Is there a gap in a qubit chain with the moves 001 ↔ 010 and 011 ↔ 101 ↔ 110?

Each site of an infinite chain has the states |0⟩, |1⟩, and H = Σhᵢ, where hᵢ acts on 3 consecutive sites as 2P₁ + P₂ + P₃, with orthogonal projectors on
P₁: |001⟩ − 3|010⟩
P₂: |011⟩ − 3|101⟩ − |110⟩
P₃: the span of |100⟩, |111⟩
Bound Δ, the infimum of the positive spectrum over all finite defects and domain walls between zero-energy states.

All bounds are rounded outwards (lower ones down, upper ones up). The percentage width comes from the printed bounds, as does the percentage after “at least”, which is rounded down.

The moves conserve the count N(1). Up to period 3, the repeating pattern on which no term acts is 0.

Upper bounds. H maps a finite defect in such patterns only to other shapes and positions of it, and any positive level among these is at least Δ (z is the Bloch phase per step, tried at ±1). A search of hundreds of defects for low levels gave these examples:
- …000 1 000… only hops, in steps of 1. On it 5H = 15 − 3z − 3z⁻¹. At z = 1 this is 9/5.
- …000 11 000… reaches more than 1000 shapes. Keeping 3, 10, 40, 200, 1000 of them, always adding the narrowest neighbour (widths up to 4, 11, 41, 201, 1001), and minimizing ⟨H²⟩/⟨H⟩, which ignores zero modes, gives Δ ≤ 1.1160, 1.11407, 1.11407, 1.11407, 1.11407, the last at z = 1.

On 4 sites, h₁+h₂ splits the strings on which it acts into connected classes:
0001 0010 0100: [[1,−3,0], [−3,10,−3], [0,−3,14]]/5, characteristic polynomial 25x³ − 125x² + 146x − 1, eigenvalues 0.00689, 1.84, 3.15
0011 0101 0110 1001 1010 1100: [[16,−48,−5,0,0,0], [−48,144,15,0,0,0], [−5,15,10,0,−15,−5], [0,0,0,66,−33,0], [0,0,−15,−33,144,15], [0,0,−5,0,15,60]]/55, characteristic polynomial x(605x⁵ − 4840x⁴ + 13558x³ − 15700x² + 6969x − 612), eigenvalues 0, 0.115, 0.920, 1.13, 2.89, …
0111 1011 1101 1110: [[12,−3,−1,0], [−3,10,0,−1], [−1,0,10,3], [0,−1,3,12]]/11, characteristic polynomial (11x² − 22x + 10)², eigenvalues (11 − √11)/11 (×2), (11 + √11)/11 (×2)
1000: 1
1111: 2

On 5 sites, h₁+h₂+h₃ has these classes:
00001 00010 00100 01000: [[1,−3,0,0], [−3,10,−3,0], [0,−3,15,−3], [0,0,−3,14]]/5, characteristic polynomial 25x⁴ − 200x³ + 512x² − 421x + 3, eigenvalues 0.00719, 1.80, 2.54, 3.65
the 10 strings connected to 00011: eigenvalues 0.00691, 0.172, 1, 1.03, …
the 10 strings connected to 00111: eigenvalues 0.648, 0.844, 0.923, 0.979, …
01111 10111 11011 11101 11110: [[23,−3,−1,0,0], [−3,21,0,−1,0], [−1,0,11,0,−1], [0,−1,0,21,3], [0,0,−1,3,23]]/11, characteristic polynomial (11x² − 43x + 41)(121x³ − 616x² + 990x − 493), eigenvalues 0.984, (43 − 3√5)/22, 1.78, (43 + 3√5)/22, …
10000: 1
11111: 3

A short certificate, checked exactly, is M = 0.85{h₁,h₂} + 0.1{h₂,h₃} + 0.05{h₃,h₄} + 0.66{h₁,h₃} + 0.34{h₂,h₄} + {h₁,h₄} + ΣᵢΣ_P aᵢ(P) g(P) Pᵢ ≥ 0, where h = Σg(P) P:
projector | g | a₁, a₂, a₃, a₄ | g − Σa
P₁ | 2 | −0.65, 1.25, 0.23, 0.27 | 0.9
P₂ | 1 | −0.7, 0.28, 0.31, 0.21 | 0.9
P₃ | 1 | 0.01, 0, 0.06, 0.03 | 0.9
The anticommutators have total weight 1 at each distance up to 3, as in H², and farther terms commute and have products ≥ 0. So the translates of M add up to at most H² − 0.9H, and Δ ≥ 0.9.

Lower bounds. Let εₘ be the least nonzero level of m consecutive terms with open ends. Terms more than 2 apart commute, so their products are ≥ 0, and ‖h‖ ≤ 2. Squaring the block and adding its translates, as Knabe did, then gives Δ ≥ (mεₘ − 2² × 2)/(m − 2), which no length below makes positive. More flexibly, a semidefinite program makes Σᵢⱼhᵢhⱼ/(m − |i − j|) − γΣhᵢ/m + Y⊗1 − 1⊗Y ≥ 0 on the block, where Y acts on the excited states of m − 1 terms, within each class of strings that they connect. Over all translates Y cancels and only distant products are missing, so H² ≥ γH and Δ ≥ γ.
m | largest matrix | εₘ ≥ | in the class of | unknowns in Y | γ | seconds
3 | 10 | 0.00690 | 00011 | 33 | fails (≈ −0.020) | 0.02
4 | 20 | 0.00720 | 000001 | 137 | 1.1125 | 0.05
5 | 35 | 0.00720 | 0000001 | 488 | 1.11395 | 0.1
6 | 70 | 0.00720 | 00000001 | 1773 | 1.11405 | 1
7 | 126 | 0.00720 | 000000001 | – | not run | 0.04
8 | 252 | 0.00720 | 0000000001 | – | not run | 0.1

What mattered at m = 6. Each version of that inequality is limited by a worst block state (uncertified), whose products at distance 0, 1, … add up to about the best γ, in units of its energy. With Y = 0 it has ≈0, ≈0, 1, 35, 18, 46% of its energy on successive terms, whereas Y forces equal shares.
version | % of its energy in the leading parts of h | products by distance | γ
Y = 0 | P₁: 68, P₂: 21, P₃: 11 | 1.680, −0.580, −1.642, 0.070, 0.002, 0.0001 | none
no products beyond distance 2 | P₃: 89, P₁: 10, P₂: 1 | 1.100, 0.027, −0.154 | 0.973
full | P₃: 90, P₁: 9, P₂: 1 | 1.086, 0.080, −0.171, 0.118, 0.001, ≈0 | 1.11405

So 1.11405 ≤ Δ ≤ 1.11407, a width of 0.0018% of the upper bound. The level ε₈ ≤ 0.00721, with ≈0, ≈0, ≈0, ≈0, <1, 2, 38, 60% of its energy on successive terms, lies at least 99% below Δ: the ends put it inside the bulk gap.